The occupation of 2π in triplet BSi⁺ from energy bounds alone

BSi⁺ has a bond of 2.11 Å, with z pointing from B to Si. Ĥ is the Coulomb Hamiltonian of 6 electrons (12 more are frozen) in 8 orbitals: 5σ² 6σ² 7σ¹ 2π¹ of Hartree–Fock (ROHF) in cc-pVTZ, and the 4 virtual combinations closest to the STO-3G space. Its rounded integrals define a finite-basis problem, not the continuum one. Energies are in mEh, with totals counted from E(ROHF) = −313.172 Eh. The spin-averaged Fock levels are 5σ −911 (57% on Si), 6σ −672 (70% on Si), 7σ −400 (87% on B), 2π −378/−174, 3π −64/−40 and 8σ 153 (60% on Si). Percentages are uncertified weights of orbitals on atoms and, below, of vectors in excitations i → a of the ROHF determinant (only the largest are listed).

ψ is the lowest of 384 ³B₂ states (in C₂v), and A is the occupation of 2π, the number of electrons in that shell. Operators are projected on these states. Enclose ⟨A⟩ in ψ from the concavity of the lowest energy of Ĥ + λA, using a sharp floor under the second level and these trial states, found anew at each λ in fixed orbitals: configuration interaction truncated by excitation rank. Bounds are rounded outwards. Widths are taken from the printed bounds; other table entries, intermediate steps and diagnostics use unrounded values.

As exceptions, the worked example's bounds on ⟨A⟩, its δ, each λ* and ratios quoted in the text come from the printed numbers. The Ritz bound U is rounded up, and Temple's L down.

The ROHF value is 1. A's spectrum lies between A₋ = 0 and A₊ = 4. With ψ as a trial state, the lowest ³B₂ level of Ĥ + λ(A − 1) obeys E₀(λ) ≤ E₀(0) + λ(⟨A⟩ − 1). So ⟨A⟩ is enclosed by a Ritz bound U ≥ E₀(0) and Temple's L = E − σ²/(β − E) ≤ E₀(±λ), where E and σ are a trial state's mean energy and spread. β is the second level (at λ = 0, 46% 2π → 3π) rounded down, and is proved by an untimed Cholesky factorization after lifting the lowest state. λ is in mEh.

CISDT (221 functions) has U = −62.5. At λ = 100, L = −61.76 − 47.397²/(5 + 61.76) ≈ −95.5, so ⟨A⟩ ≥ 1 + (−95.5 + 62.5)/100 ≈ 0.67. At λ = −50, L = −64.11 − 52.132²/(62 + 64.11) ≈ −85.7, so ⟨A⟩ ≤ 1 + (−62.5 + 85.7)/50 ≈ 1.47.
λ | E | σ | β | L | ⟨A⟩
−200 | −188.4 | 106 | −107 | −327.4 | ≤ 2.33
−100 | −67.1 | 56.6 | −21 | −136.6 | ≤ 1.75
−50 | −64.1 | 52.1 | 62 | −85.7 | ≤ 1.47
−20 | −63.0 | 50.4 | 80 | −80.8 | ≤ 1.92
−10 | −62.7 | 49.9 | 77 | −80.7 | ≤ 2.82
0 | −62.5 | 49.5 | 73 | −80.7 | –
20 | −62.1 | 48.8 | 63 | −81.2 | ≥ 0.06
50 | −61.8 | 48.0 | 44 | −83.6 | ≥ 0.57
100 | −61.8 | 47.4 | 5 | −95.5 | ≥ 0.67
200 | −81.4 | 40.0 | −66 | −185.7 | ≥ 0.38
500 | −366.3 | 35.5 | −189 | −373.4 | ≥ 0.37

Summed over excited states, the uncertified curvature −E₀″(0) is χ = 2×0.0757²/313 (33% 5σ → 7σ) + 2×0.0801²/364 (37% 6σ 7σ → 2π 3π) + 2×0.0728²/387 (30% 6σ 7σ → 2π 3π) + 2×0.0851²/402 (20% 6σ 7σ → 2π 3π) + … ≈ 0.000386. If the uncertainty δ = U − L(0) = 18.2 and χ stayed constant, ±λ would give a width of 2δ/λ + χλ, which is least, 0.24, at λ* = √(36.4/0.000386) ≈ 310. At the two best λ, though, E − L is 34 and 22. Of the actual 0.80, rounding aside, about 90% comes from the errors of L, 6.4% from the error of U and the rest from curvature. Upper bounds E cannot replace L: doing so at λ = ±10 would claim [1.0209, 1.0243], and miss the true 1.0268.

For each trial space, trying round λ in a range set by λ*, the excitation gap and A's spread, and with the width in units of 0.0268, the distance from ROHF's 1.0000 to the uncertified true 1.0268:
trial | dimension | ms each | δ | λ* | best λ tried | lower | upper | width
ROHF | 1 | <0.1 | 680 | 1900 | ±50 | A₋ | A₊ | 150
CIS | 11 | 0.2 | 610 | 1800 | 1000, −50 | A₋ | A₊ | 150
CISD | 81 | 0.3 | 35 | 430 | 100, −50 | 0.3 | 1.9 | 60
CISDT | 221 | 2 | 18 | 310 | 100, −50 | 0.67 | 1.47 | 30
CISDTQ | 349 | 5 | 0.63 | 57 | ±50 | 1.003 | 1.054 | 1.9
CISDTQ5 | 383 | 6 | 0.053 | 17 | ±20 | 1.020 | 1.034 | 0.52

From CISDT to CISDTQ5, δ shrinks 340-fold and the width 57-fold. The ROHF value, 1.000, is first excluded by CISDTQ, and CISDTQ5 proves that correlation in this space raises ⟨A⟩ by 0.020 to 0.034. The largest changes of occupation from ROHF are 5σ −0.044, 6σ −0.100, 2π +0.027, 3π +0.079 and 8σ +0.034 (uncertified).

Varying B–Si, with new orbitals but λ kept near its best value above, CISDTQ5 gives:
B–Si | ROHF value | β − U | δ | λ | lower | upper
1.80 Å | 1 | 146 | 0.025 | ±10 | 1.0353 | 1.0454
2.11 Å | 1 | 137 | 0.053 | ±20 | 1.020 | 1.034
2.50 Å | 1 | 109 | 0.14 | ±20 | 0.990 | 1.022
2.80 Å | 1 | 103 | 0.11 | ±20 | 1.007 | 1.031
3.40 Å | 1 | 94 | 0.031 | 10, −20 | 1.0267 | 1.0359